Ising model on the hcp lattice, with J₁, J₁′, J₂ and J₄′

The infinite hcp lattice consists of the integer points (x, y, z) with x − y ≡ 0 mod 3 for even z and x − y ≡ 1 mod 3 for odd z, with metric R² = x² + xy + y² + 2z². Each site has a spin σ = ±1, and H = Σ J σᵢσⱼ, counting each pair once, with couplings labelled by symmetry class.

class | R² | example | pairs per site
1 | 3 | (0,0,0) to (1,1,0), Δz = 0 | 3
1′ | 3 | (0,0,0) to (1,0,1), Δz = ±1 | 3
2 | 6 | (0,0,0) to (0,2,1) | 3
4′ | 9 | (0,0,0) to (3,0,0), Δz = 0 | 3

Bound the ground-state energy per site, E₀, for (J₁, J₁′, J₂, J₄′) = (−4, −2, 1, 2), (3, −1, −3, −2), (−10, −3, 7, 9) and (12, 10, 3, 4).

With spatial averages C = ⟨σᵢσⱼ⟩, the energy per site is E = 3J₁C₁ + 3J₁′C₁′ + 3J₂C₂ + 3J₄′C₄′. An inequality that holds in every state of a small cluster can be averaged over all the cluster's symmetry images. That makes it a linear constraint on these moments in any configuration, periodic or not. Below, a, b, c, … are the values on a cluster's sites, in order, and brackets give the classes of their pairs. Each step adds a constraint that the last optimum violates, and minimizes E again. The steps were picked from a wider search, with the final certificate known.

For (−4, −2, 1, 2), E = −12C₁ − 6C₁′ + 3C₂ + 6C₄′. Term by term, E ≥ −27 at the moments (C₁, C₁′, C₂, C₄′) = (1, 1, −1, −1).
On the triangle a (0,0,0), b (3,0,0), c (1,1,0) [ac, bc in class 1; ab in 4′], ⟨(a+b−c)²⟩ = 3 − 4C₁ + 2C₄′ ≥ 1, as the sum is odd, so L₁ = 1 − 2C₁ + C₄′ ≥ 0. It was −2 at the last optimum; now linear programming gives E ≥ −15 at (1, 1, −1, 1).
On the right triangle a (0,0,0), b (1,1,0), c (0,2,1) [ab in 1; bc in 1′; ac in 2], (a−b+c)² ≥ 1 gives L₂ = 1 − C₁ − C₁′ + C₂ ≥ 0. It was −2; now E ≥ −12 at (0, 1, 0, −1).
On (0,0,0), (3,0,0), (1,0,1) [ac in 1′; bc in 2; ab in 4′], (a+b−c)² ≥ 1 gives L₃ = 1 − C₁′ − C₂ + C₄′ ≥ 0. It was −1; now E ≥ −21/2 at (0, 1/2, −1/2, −1).
On (0,0,0), (3,0,0), (0,3,0) [all pairs in class 4′], (a+b+c)² ≥ 1 gives L₄ = 1 + 3C₄′ ≥ 0. It was −2; now E ≥ −10 at (1/3, 2/3, 0, −1/3).
The certificate is E + 10 = (15/4)L₁ + (9/2)L₂ + (3/2)L₃ + (1/4)L₄, in which no term is negative. From above, a search of periodic cells suggests σ = −1 only where x − y ≡ 0, 1, 3, 4 mod 12 (8-site cell). Per cell 8 of 24, 4 of 24, 12 of 24 and 16 of 24 pairs are antiparallel, which matches the optimum, so E₀ = −10.
Relative to the ordering energy (a uniformly random configuration’s energy minus this one’s), 10, the gap went 170%, 50%, 20%, 5.0%, 0, and dropping one constraint reopens it to 50% (L₁), 50% (L₂), 10% (L₃) or 5.0% (L₄). For general couplings the multipliers are (3J₁′ − 6J₁ − 3J₂)/4 on L₁, (3J₂ − 3J₁′)/2 on L₂, (−3J₁′ − 3J₂)/2 on L₃ and (2J₁ + J₁′ + 3J₂ + 4J₄′)/4 on L₄. Varying J₂ alone, the proof holds for 2/3 ≤ J₂ ≤ 2. Below 2/3 the structure is beaten by σ = +1 everywhere, with moments (1, 1, 1, 1).

For (3, −1, −3, −2), E = 9C₁ − 3C₁′ − 9C₂ − 6C₄′. With L₁ to L₄, E ≥ −27 at (−1, 1, 1, 1).
On (0,0,0), (1,1,0), (−1,2,0) [all pairs in class 1], (a+b+c)² ≥ 1 gives L₅ = 1 + 3C₁ ≥ 0. It was −2; now E ≥ −21 at (−1/3, 1, 1, 1).
On the sites of L₂, (a+b−c)² ≥ 1 gives L₆ = 1 + C₁ − C₁′ − C₂ ≥ 0. It was −4/3; now E ≥ −17 at (−1/3, −1/3, 1, 1).
On the sites of L₃, (a−b+c)² ≥ 1 gives L₇ = 1 + C₁′ − C₂ − C₄′ ≥ 0. It was −4/3; now E ≥ −13 at (−1/3, 1/3, 1/3, 1).
On a (0,0,0), b (1,1,0), c (−1,2,0), d (1,0,1), e (0,2,1) [ab, ac, bc, de in 1; ad, bd, be, ce in 1′; ae, cd in 2], ⟨(a+b+c−d−e)²⟩ = 5 + 8C₁ − 8C₁′ − 4C₂ ≥ 1, so L₈ = 1 + 2C₁ − 2C₁′ − C₂ ≥ 0. It was −2/3; now E ≥ −31/3 at (−1/3, 1/9, 1/9, 1).
The certificate is E + 31/3 = (1/3)L₅ + 5L₇ + 4L₈ + (1 − C₄′). Take σ = +1 only where x + y ≡ 0 mod 3 (6-site cell). Per cell 12 of 18, 8 of 18, 8 of 18 and 0 of 18 pairs are antiparallel, which matches the optimum, so E₀ = −31/3.
Relative to the ordering energy, 31/3, the gap went 161%, 103%, 65%, 26%, 0, and dropping one constraint reopens it to 6.5% (L₅), 65% (L₇) or 26% (L₈). The simpler choice of σ = −1 only where x + y ≡ 0 mod 2 (4-site cell, B19 order) has moments (−1/3, −1/3, 1, −1/3), so the certificate's nonzero term is 1 − C₄′ = 4/3, and it lies 4/3 above the lower bound.

For (−10, −3, 7, 9), E = −30C₁ − 9C₁′ + 21C₂ + 27C₄′. With L₁ to L₈, E ≥ −37 at (1/3, −1/3, −1, −1/3).
On the sites of L₃, (a+b+c)² ≥ 1 gives L₉ = 1 + C₁′ + C₂ + C₄′ ≥ 0. It was −2/3; now E ≥ −33 at (1/3, 0, −2/3, −1/3).
On a (2,−1,0), b (0,0,0), c (3,0,0), d (1,0,1), e (2,1,1), f (0,2,1) [ab, ac, de, df, ef in 1; ad, bd, ce in 1′; ae, bf, cd in 2; af, be, cf in a further class 4, with R² = 9; bc in 4′], ⟨(b+2c+d+f−a−e)²⟩ = 9 − 8C₁ − 4C₁′ + 8C₂ + 4C₄′ ≥ 1, so L₁₀ = 2 − 2C₁ − C₁′ + 2C₂ + C₄′ ≥ 0. It was −1/3; now E ≥ −89/3 at (1/3, −1/9, −5/9, −1/3).
On a (0,0,0), b (−1,2,0), c (0,3,0), d (1,0,1), e (−1,1,1), f (2,1,1) [ab, bc, de, df in 1; ad, ae, be in 1′; bd, cf in 2; af, bf, cd, ce in 4; ac, ef in 4′], ⟨(a−b+c−d+e+2f)²⟩ = 9 − 10C₁ − 2C₁′ + 6C₂ + 6C₄′ ≥ 1, so L₁₁ = 4 − 5C₁ − C₁′ + 3C₂ + 3C₄′ ≥ 0. It was −2/9; now E ≥ −29 at (1/3, 1/3, −1/3, −1/3).
On a (0,0,0), b (1,1,0), c (0,3,0), d (−1,1,1), e (0,2,1) [ab, bc, de in 1; ad, be, ce in 1′; ae, bd in 2; cd in 4; ac in 4′], ⟨(a−b+c−d+e)²⟩ = 5 − 6C₁ − 2C₁′ + 4C₂ + 2C₄′ − 2C₄ ≥ 1, so 2 − 3C₁ − C₁′ + 2C₂ + C₄′ − C₄ ≥ 0. On a (0,0,0), b (3,0,0), c (1,1,0), d (0,3,0), e (1,0,1) [ac, bc, cd in 1; ae, ce in 1′; be in 2; de in 4; ab, ad, bd in 4′], ⟨(a+b−c+d+e)²⟩ = 5 − 6C₁ + 2C₂ + 6C₄′ + 2C₄ ≥ 1, so 2 − 3C₁ + C₂ + 3C₄′ + C₄ ≥ 0. Adding these two cancels C₄ and leaves L₁₂ = 4 − 6C₁ − C₁′ + 3C₂ + 4C₄′ ≥ 0. It was −2/3; now E ≥ −27 at (1/9, 1/3, −5/9, −1/3).
The certificate is E + 27 = 3L₄ + 6L₁₀ + 3L₁₂. Take σ = −1 only at (2,−1,0), (0,0,0), (1,1,0), (4,1,0), (2,2,0), (0,3,0), (0,−1,1), (1,0,1), (5,1,1), with periods (0,0,2), (3,3,0), (−3,6,0) (18-site cell). Per cell 24 of 54, 18 of 54, 42 of 54 and 36 of 54 pairs are antiparallel, which matches the optimum, so E₀ = −27.
Relative to the ordering energy, 27, the gap went 37%, 22%, 9.9%, 7.4%, 0, and dropping one constraint reopens it to 18% (L₄), 3.7% (L₁₀) or 7.4% (L₁₂). For general couplings the multipliers are −J₁ − 6J₁′ − 4J₂ on L₂, (2J₁ − 3J₁′ − J₂ + 3J₄′)/3 on L₄, 2J₁ + 3J₁′ + 5J₂ on L₁₀ and −J₁ − J₂ on L₁₂. Varying J₁′ alone, the proof holds for −5 ≤ J₁′ ≤ −3. Below −5 the structure is beaten by σ = −1 only where x − y ≡ 0, 1, 3, 4 mod 12 (8-site cell), with moments (1/3, 2/3, 0, −1/3).

For (12, 10, 3, 4), E = 36C₁ + 30C₁′ + 9C₂ + 12C₄′. With L₁ to L₁₂, E ≥ −43 at (−1/3, −1, 1/3, −1/3).
On (0,0,0), (1,1,0), (1,0,1) [ab in 1; ac, bc in 1′], (a+b+c)² ≥ 1 gives L₁₃ = 1 + C₁ + 2C₁′ ≥ 0. It was −4/3; now E ≥ −29 at (−1/3, −1/3, −1/3, −1/3).
On a (2,−1,0), b (0,0,0), c (3,0,0), d (1,1,0), e (1,0,1) [ab, ac, ad, bd, cd in 1; ae, be, de in 1′; ce in 2; bc in 4′], ⟨(a+b+c+d+e)²⟩ = 5 + 10C₁ + 6C₁′ + 2C₂ + 2C₄′ ≥ 1, so L₁₄ = 2 + 5C₁ + 3C₁′ + C₂ + C₄′ ≥ 0. It was −4/3; now E ≥ −41/2 at (0, −1/2, −1/6, −1/3).
On the sites of L₈, ⟨(a+b+c+d+e)²⟩ = 5 + 8C₁ + 8C₁′ + 4C₂ ≥ 1, so L₁₅ = 1 + 2C₁ + 2C₁′ + C₂ ≥ 0. It was −1/6; now E ≥ −99/5 at (−1/15, −7/15, 1/15, −1/3).
On a (2,−1,0), b (0,0,0), c (3,0,0), d (1,1,0), e (−1,2,0), f (2,2,0), g (0,3,0), k (1,0,1), l (−1,1,1), m (2,1,1), o (0,2,1), add these lines, whose means follow the arrows:
  4(ab + bd + be + de + eg + kl + lo) + 3(ac + ad + dg + fg) + 2(cd + cf + df + ko) → 48C₁
  5(bk + eo) + 4(ak + bl + dk + do + el + go) + 2(cm + dm + fm) → 40C₁′
  4dl + 3(bo + ek) + ck + fo → 12C₂
  2(ae + bc + bg + ef + lm) + af + cg → 12C₄′
  al + gl − (co + fk) → 0, in class 4
Over 2¹¹ states the least sum is −24, so L₁₆ = 6 + 12C₁ + 10C₁′ + 3C₂ + 3C₄′ ≥ 0. It was −4/15; now E ≥ −19 at (−1/7, −3/7, 1/3, −1/3).
The certificate is E + 19 = L₄ + 3L₁₆. Take σ = −1 only where 4x − y ≡ 0, 1, 3, 7, 10, 12 mod 18 (12-site cell). Per cell 20 of 36, 24 of 36, 20 of 36 and 24 of 36 pairs are antiparallel, and the moments are (−1/9, −1/3, −1/9, −1/3), so E₀ = −19.
Relative to the ordering energy, 19, the gap went 126%, 53%, 7.9%, 4.2%, 0, and dropping one constraint reopens it to 11% (L₄) or 4.2% (L₁₆). The simpler choice of σ = −1 only where x + y ≡ 0 mod 2 (4-site cell, B19 order) has moments (−1/3, −1/3, 1, −1/3), so the certificate's nonzero term is L₁₆ = 2/3, and it lies 3·(2/3) = 2 above the lower bound.

The searches whose results were kept took 1 s.